Torsional levels of pentafluorophenol

Let φ be the C–C–O–H dihedral angle of pentafluorophenol (SMILES Oc1c(F)c(F)c(F)c(F)c1F). In cm⁻¹, on 2π-periodic functions,

H = −F d²/dφ² + V, F = 20.6, V = 636 − 646 cos 2φ + 10 cos 4φ.

V was fitted to MP2/def2-TZVP energies along a relaxed scan (rms error 1 cm⁻¹), and F to the inverse reduced moment of inertia; the rounded numbers define H. Let E₀ < E₁ < … be the levels whose states are even in φ and have period π. Bound the ground level E₀ and the spacings above it, and find what they prove about the shape of pentafluorophenol. All claims are about this model, not about experiment.

Bounds, including derived ones, the tabulated min U and any figure marked "at least", are rounded outwards (lower ones down, upper ones up). Percentages come from the printed numbers.

Between 0° and 90°, V peaks at 90° (1292.0). The well at 0° has V = 0.00 and V″ = 2424.0, so its harmonic quantum is √(2·20.6·2424.0) = 316.02 and its harmonic ground level 158.01.

For any S(φ), Barta's inequality with exp S gives E₀ ≥ min U, where U = V − 20.6(S″ + S′²). A cosine series S makes U a polynomial in cos 2φ, whose minimum is checked by Sturm's theorem.

S = 1.8 cos 2φ gives U ≈ 502.5 − 497.7 cos 2φ + 143.5 cos 4φ, with the minimum 143.3 at 15°.

S = 2.3443 cos 2φ − 0.12444 cos 4φ gives a U with the minima 152.15 at 0° and 152.15 at 25°.

S = 2.5986 cos 2φ − 0.22488 cos 4φ + 0.01804 cos 6φ gives a U with the minima 153.295 at 10° and 153.298 at 32°.

cosines in S | best min U found | distance to the upper bound 153.615517, relative to the zero-point energy 154 | time
1 | 143.2 | 6.8% | 80 ms
2 | 152.1 | 0.98% | 100 ms
3 | 153.29 | 0.21% | 100 ms
4 | 153.521 | 0.061% | 200 ms
6 | 153.601 | 0.0094% | 300 ms
8 | 153.6116 | 0.0025% | 600 ms
12 | 153.61487 | 0.00042% | 1.2 s

Excited levels need another argument. Keep cos mφ for even m ≤ M. Within the omitted waves H ≥ 20.6m², and only the first 2 of them couple back, so a finite matrix bounds every level from below. That floor passes E₁ only from m ≈ √(726.9/20.6) = 5.9. The upper ends are Ritz values, and the results after this table use M = 16.

M | E₀ | E₁ | time
8 | [153.6133, 153.6220] | [726.65, 727.50] | 4 ms
12 | [153.615516, 153.615517] | [726.928231, 726.928304] | 6 ms
16 | [153.615516, 153.615517] | [726.928242, 726.928243] | 7 ms

In this table Barta's bound with 4 cosines is passed at M = 8. The lowest harmonic level, 158.01, is too high by at least 4.3.

With E₁ in [726.928242, 726.928243], the spacing E₁ − E₀ is 573.31 to 573.32. The same truncation works in the other sectors, where the bounds are subtracted before rounding. Among sin mφ with even m, the lowest level is 297.54 to 297.55 above E₀. Among cos mφ with odd m, the lowest level is 0.00056969 to 0.00056970 above E₀. Among sin mφ with odd m, the lowest level is 297.51 to 297.52 above E₀. E₀ is about 1138.4 below the lowest peak, at 90°.

Gaps and ratios use the printed bounds unless stated. Intermediate decimals and uncertified values are each rounded from full precision.